Closed-form bounds for a C₂₄H₁₆ hydrocarbon with five hexagons in the Hubbard model

The molecule is C₂₄H₁₆, with the SMILES C=C1C=CC2=CC=C(C3=CC=CC=C3)C3=CC4=CC=CC=C4C1=C23. Its 24 carbons, numbered in that order, have one π orbital each, and the 28 bonds are 1–2–…–14, 15–16–…–24, 2–23, 5–24, 8–15, 9–14, 15–24 and 17–22. The Hamiltonian is H = −t Σ hᵢⱼ + U Σ nᵢ↑nᵢ↓, where hᵢⱼ = Σσ (c†ᵢσ cⱼσ + h.c.) hops along a bond. Here t = 1 and U = 4, so energies are in units of t.

We bracket E₀, the lowest energy of this finite lattice model with 24 π electrons, from the bond graph and its spectrum. Working figures are rounded, while bounds come from interval arithmetic.

Bounds are rounded outwards (lower ones down, upper ones up), and working figures to the nearest. Gaps and percentages come from the printed bounds, and a percentage after “at least” is rounded down.

The graph is bipartite, with the 12 atoms 1, 3, 5, 7, 9, 11, 13, 15, 17, 19, 21 and 23 on one sublattice and 12 on the other, so by Lieb's theorem the ground state has spin 0. Its adjacency matrix A has no zero eigenvalues, and the eigenvalues are ±x, where y = x² solves y¹² − 28y¹¹ + 337y¹⁰ − … + 64 = 0. So x = 2.57295, 2.20904, 2.04913, 1.82144, 1.51794, 1.34201, 1.22683, 1 (twice), 0.88829, 0.72785 and 0.23339. Dropping the repulsion gives E₀ ≥ −2Σx ≥ −33.178.

Langer and Mattis's bound splits H − 24 by spin, into two copies of Tσ + Σsᵢ(nᵢσ − ½), where Tσ is one spin's hopping and sᵢ = 2nᵢ,−σ − 1 = ±1 is conserved. With s the diagonal matrix of those signs, each is at least −½tr√(A² + 1 − (As + sA)). Changing sign on one sublattice reverses only the last term, so by concavity it can be dropped:
E₀ ≥ 24 − tr√(A² + 1) ≈ 24 − 2(2.7604 + 2.4248 + 2.2801 + 2.0779 + 1.8177 + 1.6736 + 1.5828 + 2×1.4142 + 1.3376 + 1.2368 + 1.0269) = −18.0940, and the certified bound is E₀ ≥ −18.095.

Counting closed walks avoids the eigenvalues. From tr A² = 56, Jensen's inequality gives E₀ ≥ 24 − 24√(7/3 + 1) ≥ −19.818. The graph has 28 bonds, 41 two-bond paths, 61 three-bond paths, nine three-armed stars and five 6-cycles, so tr A⁴ = 2×28 + 4×41 = 220 and tr A⁶ = 2×28 + 12×41 + 6×61 + 12×9 + 12×5 = 1082. The Gauss rule with these moments of y = x² has nodes at the roots of 134y² − 853y + 762, 1.0748 and 5.2909, with weights 16.8358 and 7.1642. It can only overestimate √(y + 1), whose fourth derivative is negative, so E₀ ≥ −18.220, which recovers 93% of the 1.723 that Jensen lost.

For upper bounds, let the two spins fill the negative levels of −A with opposite staggered potentials ±Δ. At Δ = 1.5, with ω = √(x² + Δ²), each eigenvalue ±x contributes −x²/ω to the hopping energy and Δ/ω to the total staggered moment.

x | eigenvalues | ω | x²/ω | Δ/ω
2.57295 | 2 | 2.97827 | 2.22279 | 0.50365
2.20904 | 2 | 2.67018 | 1.82754 | 0.56176
2.04913 | 2 | 2.53948 | 1.65346 | 0.59067
1.82144 | 2 | 2.35959 | 1.40603 | 0.63570
1.51794 | 2 | 2.13404 | 1.07971 | 0.70289
1.34201 | 2 | 2.01271 | 0.89481 | 0.74526
1.22683 | 2 | 1.93781 | 0.77671 | 0.77407
1.00000 | 4 | 1.80278 | 0.55470 | 0.83205
0.88829 | 2 | 1.74329 | 0.45263 | 0.86044
0.72785 | 2 | 1.66726 | 0.31775 | 0.89968
0.23339 | 2 | 1.51805 | 0.03588 | 0.98811

The hopping energy is −23.55342, and the moment per atom is m = 0.743861. Each atom's double occupancy is (1 − mᵢ²)/4, and uneven moments only lower the total, so this spin-density wave's repulsion is at most 24(1 − m²) ≈ 10.72010, and E₀ ≤ −12.833. A self-consistent unrestricted determinant reaches −12.886, with |n↑ − n↓| = 0.88 (1), 0.77 (3, 4, 6, 16, 18), 0.76 (7, 10, 11, 12, 13, 14, 19, 20, 21), 0.69 (8), 0.68 (9, 22, 23) and 0.67 (2, 5, 15, 17, 24) on the atoms in brackets.

The free determinant Φ can also be mixed with Σ(nᵢ↑ − ½)(nᵢ↓ − ½)Φ. Φ's bond orders pᵢⱼ = (sign A)ᵢⱼ run from 0.400 on 8–9 to 0.795 on 3–4. Before rounding, they have Σp⁴ = 4.1493 over all pairs and Σp³ = 6.3088 over bonds. By Wick's theorem the new state has norm² v = (24 + 2×4.1493)/16 = 2.0187, and lies (33.1777 + 2×6.3088)/(4v) = 5.6714 above Φ. This two-state mixture has about −9.1777 + 2.8357 − √(2.8357² + 16v), and gives E₀ ≤ −12.693.

A product of singlets puts the six-electron ground state on the hexagons {2, 3, 4, 5, 23, 24}, {9, 10, 11, 12, 13, 14} and {17, 18, 19, 20, 21, 22} (at most −3.6687 each) and the two-electron one on 7–8 and 15–16 (2 − √8 = −0.8284 each), and leaves one electron on each of atoms 1 and 6. The other eight bonds average to zero, so E₀ ≤ −12.662.

With the unrestricted determinant, −18.095 ≤ E₀ ≤ −12.886, a gap of 40% of that state's binding energy from separate atoms. A matrix-product state of bond dimension 200 reaches −15.623, so at least 52% of that gap is on the upper side. The ground state is also a trial state at any other U′, with energy E₀ + (U′ − 4)D, where D = Σ⟨nᵢ↑nᵢ↓⟩. Langer and Mattis's bound is −25.769 at U′ = 1.5 and −11.232 at U′ = 8.5, so (−11.232 + 15.623)/4.5 ≤ D ≤ (−15.623 + 25.769)/2.5. The mean double occupancy D/24 therefore lies between 0.040 and 0.170.